A triangle in the magnetic field B = 8

The vertices are (0, 0), (4, 1) and (2, 2). Bound the lowest eigenvalue λ₁ of the continuum (−i∇ − A)², with curl A = B and hard walls.

Bounds, including that on |A|, are rounded outwards (lower ones down, upper ones up). Percentages come from the printed bounds.

The flux is 8×3/2π = 3.82 quanta. Take A = B(0.2x − 0.8y + 0.6, 0.2x − 0.2y − 0.3).

corner | A/B | squared
(0, 0) | (0.6, −0.3) | 0.45
(4, 1) | (0.6, 0.3) | 0.45
(2, 2) | (−0.6, −0.3) | 0.45

So |A| ≤ 0.671B, and by the triangle inequality no √λₙ moves faster than 0.671 per unit of B. If the bound so carried for level n exceeds Ritz value n − 1, Lehmann–Goerisch restores tight lower bounds below n. Each step thus spends at least one level. At B = 0, where Lehmann–Goerisch starts the chain from Liu's bound on a higher level, 9.3973 ≤ λ₁ ≤ 9.3974. Each row carries one bound to the next field, checks it against the Ritz value below it, and encloses λ₁ there.

at the old B | new B | carried bound | Ritz | λ₁
λ₂₉ ≥ 155.6 | 0.05 | (√155.6 − 0.03355)² ≥ 154.7 | λ₂₈ ≤ 150.4 | 9.397 to 9.398
λ₂₈ ≥ 146.3 | 0.1 | (√146.3 − 0.03355)² ≥ 145.4 | λ₂₇ ≤ 143.2 | 9.397 to 9.398
λ₂₅ ≥ 137.1 | 0.15 | (√137.1 − 0.03355)² ≥ 136.3 | λ₂₄ ≤ 133.3 | 9.398 to 9.399
λ₂₄ ≥ 129.6 | 0.2 | (√129.6 − 0.03355)² ≥ 128.8 | λ₂₃ ≤ 124.2 | 9.398 to 9.399
λ₂₂ ≥ 121.7 | 0.25 | (√121.7 − 0.03355)² ≥ 120.9 | λ₂₁ ≤ 118.9 | 9.399 to 9.400
λ₂₁ ≥ 115.8 | 0.3 | (√115.8 − 0.03355)² ≥ 115.0 | λ₂₀ ≤ 111.5 | 9.400 to 9.401
λ₂₀ ≥ 110.4 | 0.35 | (√110.4 − 0.03355)² ≥ 109.6 | λ₁₉ ≤ 106.8 | 9.401 to 9.402
λ₁₉ ≥ 105.8 | 0.4 | (√105.8 − 0.03355)² ≥ 105.1 | λ₁₈ ≤ 103.0 | 9.402 to 9.403
λ₁₈ ≥ 101.8 | 0.6 | (√101.8 − 0.1342)² ≥ 99.10 | λ₁₇ ≤ 97.25 | 9.409 to 9.410
λ₁₇ ≥ 96.49 | 0.9 | (√96.49 − 0.2013)² ≥ 92.57 | λ₁₆ ≤ 91.24 | 9.424 to 9.425
λ₁₆ ≥ 90.46 | 1.05 | (√90.46 − 0.10065)² ≥ 88.55 | λ₁₅ ≤ 87.54 | 9.434 to 9.435
λ₁₅ ≥ 86.89 | 1.2 | (√86.89 − 0.10065)² ≥ 85.02 | λ₁₄ ≤ 84.14 | 9.445 to 9.446
λ₁₄ ≥ 83.30 | 1.6 | (√83.30 − 0.2684)² ≥ 78.47 | λ₁₃ ≤ 77.43 | 9.483 to 9.484
λ₁₃ ≥ 77.04 | 1.95 | (√77.04 − 0.23485)² ≥ 72.97 | λ₁₂ ≤ 72.06 | 9.524 to 9.525
λ₁₂ ≥ 71.72 | 2.4 | (√71.72 − 0.30195)² ≥ 66.69 | λ₁₁ ≤ 66.34 | 9.589 to 9.590
λ₁₁ ≥ 65.78 | 2.65 | (√65.78 − 0.16775)² ≥ 63.08 | λ₁₀ ≤ 62.58 | 9.631 to 9.633
λ₁₀ ≥ 62.33 | 3.15 | (√62.33 − 0.3355)² ≥ 57.14 | λ₉ ≤ 56.64 | 9.728 to 9.729
λ₉ ≥ 56.44 | 3.65 | (√56.44 − 0.3355)² ≥ 51.51 | λ₈ ≤ 51.05 | 9.840 to 9.842
λ₈ ≥ 50.91 | 4 | (√50.91 − 0.23485)² ≥ 47.61 | λ₇ ≤ 47.25 | 9.929 to 9.930
λ₇ ≥ 47.16 | 4.75 | (√47.16 − 0.50325)² ≥ 40.50 | λ₆ ≤ 40.06 | 10.14 to 10.15
λ₆ ≥ 40.00 | 5.35 | (√40.00 − 0.4026)² ≥ 35.06 | λ₅ ≤ 34.70 | 10.34 to 10.35
λ₅ ≥ 34.67 | 5.9 | (√34.67 − 0.36905)² ≥ 30.46 | λ₄ ≤ 30.20 | 10.54 to 10.55
λ₄ ≥ 30.15 | 6.9 | (√30.15 − 0.671)² ≥ 23.23 | λ₃ ≤ 23.04 | 10.95 to 10.96
λ₃ ≥ 23.01 | 7.9 | (√23.01 − 0.671)² ≥ 17.02 | λ₂ ≤ 16.80 | 11.42 to 11.43
λ₂ ≥ 16.78 | 8 | (√16.78 − 0.0671)² ≥ 16.23 | λ₁ ≤ 11.48 | 11.4717 to 11.4719

After 25 steps with 551 quintic functions (6.4 s), 11.4717 ≤ λ₁ ≤ 11.4719, a width of 0.0096% of the magnetic shift, which is about 11.4719 − 9.3973 = 2.0746. The Landau bound λ₁ ≥ B reaches 70% of λ₁, and the diamagnetic bound, which is the field-free 9.3973, reaches 82%. Uncertified, the field-free state has the position covariance C ≈ [0.121, 0.0207; 0.0207, 0.0566], so its shift B² det C/tr C ≈ 2.31 in the best linear gauge is 1.11 times the true one.